Do 6fπ and 6hδ cross in AlH¹³⁺?

An electron in ℝ³ has H = −½Δ − 13/r_A − 1/r_B in atomic units, with A and B fixed R apart. In ξ = (r_A+r_B)/R and η = (r_B−r_A)/R, the level 6fπ has axial angular momentum m = 1, 2 nodes in ξ and 2 nodes in η, and 6hδ has m = 2, no node in ξ and 3 nodes in η (the names are those of the united atom). Are their energies E(R) ever equal?

Bounds are rounded outwards (lower ones down, upper ones up). The column "apart by at least" and the percentage come from the printed bounds.

6fπ starts from charge 14's 6f as −49/18 − 0.05617R². 4pπ, 5dπ and 6fπ never cross, so at large R they end at −169/32 (n = 4 on A), −169/50 (n = 5 on A) and −169/72 (n = 6 on A), 6fπ with parabolic numbers n₁ = 2, n₂ = 2. There it is about −169/72 − 1/R.
6hδ starts from charge 14's 6h as −49/18 − 0.01100R². 3dδ, 4fδ, 5gδ and 6hδ never cross, so at large R they end at −169/18 (n = 3 on A), −169/32 (n = 4 on A), −169/50 (n = 5 on A) and −169/72 (n = 6 on A), 6hδ with parabolic numbers n₁ = 0, n₂ = 3. There it is about −169/72 − 1/R − 27/(13R²).
These series put 6fπ lower at small R and 6hδ lower at large R.

With E = −2p²/R², 2r_Ar_B(H−E) is the sum of X = −∂(ξ²−1)∂ + m²/(ξ²−1) + p²(ξ²−1) − 14Rξ on ξ > 1 and Y = −∂(1−η²)∂ + m²/(1−η²) + p²(1−η²) − 12Rη on |η| < 1. 6fπ pairs X's third eigenvalue α with Y's third β, and 6hδ the lowest with the fourth. As α + β grows with p and vanishes at the level, a level is above a trial energy exactly when its α + β > 0 there. On Laguerre and Legendre series, X and Y are diagonal plus a sum of squares. Dropping the squares beyond a cut gives exact floors under α and β, and zeroing the coefficients beyond it gives ceilings.
At R = 1 and p = 1.17, 6fπ has α ≤ −13.74 and β ≤ 13.70, so α + β ≤ −0.04; 6hδ has α ≥ −31.08 and β ≥ 31.13, so α + β ≥ 0.05. So 6fπ < −2(1.17/1)² < 6hδ.
At R = 1.5 and p = 1.75, 6fπ has α ≥ −15.09 and β ≥ 15.15, so α + β ≥ 0.06; 6hδ has α ≤ −32.77 and β ≤ 32.54, so α + β ≤ −0.23. So 6hδ < −2(1.75/1.5)² < 6fπ.
Hence they cross between 1 and 1.5. At 1.5, cuts at N Laguerre and L Legendre terms give:
N | L | 6hδ | 6fπ | apart by at least | time
4 | 5 | [−3.11, −2.66] | [−2.96, −2.58] | overlap | 20 ms
5 | 7 | [−2.752, −2.741] | [−2.720, −2.713] | 0.021 | 20 ms
5 | 9 | [−2.7423, −2.7422] | [−2.7152, −2.7141] | 0.027 | 20 ms

Bisecting [1, 1.5], with cuts that enclose each level to 1/30 of their difference before rounding:
R | 6fπ | 6hδ | lower | N, L (each the larger of the two levels')
1.2 | [−2.73567, −2.73565] | [−2.73632, −2.73631] | 6hδ | 6, 9
1.1 | [−2.7405, −2.7404] | [−2.7344, −2.7343] | 6fπ | 6, 8
1.15 | [−2.7383, −2.7382] | [−2.7354, −2.7353] | 6fπ | 6, 8
1.18 | [−2.73674, −2.73671] | [−2.73592, −2.73591] | 6fπ | 6, 9
1.19 | [−2.736202, −2.736200] | [−2.736113, −2.736111] | 6fπ | 7, 9
1.195 | [−2.73594, −2.73593] | [−2.73622, −2.73621] | 6hδ | 7, 9
1.192 | [−2.736095, −2.736093] | [−2.736153, −2.736151] | 6hδ | 7, 9
A crossing lies in [1.19, 1.192], a range of 0.17%. The product RE falls as R grows, by the virial theorem, so the energy there is between 1.192×(−2.7361)/1.19 ≥ −2.7407 and 1.19×(−2.7362)/1.192 ≤ −2.7316, using long cuts for 6fπ's floor at 1.192 and its ceiling at 1.19.

There, uncertified, 6fπ has kinetic energy 2.672, ⟨ξ⟩ = 2.90 and ⟨η⟩ = −0.07 in its eigenfunctions of X and Y, and 6hδ has 2.760, 3.98 and −0.07, so the slopes differ by 0.088/1.19 ≈ 0.074.

Since RE falls, on a stretch [x, y] the difference 6fπ − 6hδ is at least (y × 6fπ's floor at y − x × 6hδ's ceiling at x)/y:
on [2.89, 3], (2.89×2.73 − 3×2.61)/3 ≥ 0.0199;
on [2.79, 2.89], (2.79×2.74 − 2.89×2.62)/2.89 ≥ 0.0251;
on [2.69, 2.79], (2.69×2.74 − 2.79×2.62)/2.79 ≥ 0.0217;
on [2.595, 2.69], (2.595×2.74 − 2.69×2.63)/2.69 ≥ 0.0132;
on [2.507, 2.595], (2.507×2.74 − 2.595×2.64)/2.595 ≥ 0.00708;
on [2.425, 2.507], (2.425×2.74 − 2.507×2.64)/2.507 ≥ 0.0103;
on [2.35, 2.425], (2.35×2.74 − 2.425×2.65)/2.425 ≥ 0.00525;
on [1.5, 1.505], (1.5×2.742 − 1.505×2.715)/1.505 ≥ 0.0178.
With 27 more such stretches, not shown, that excludes a crossing from 1.5 to 3.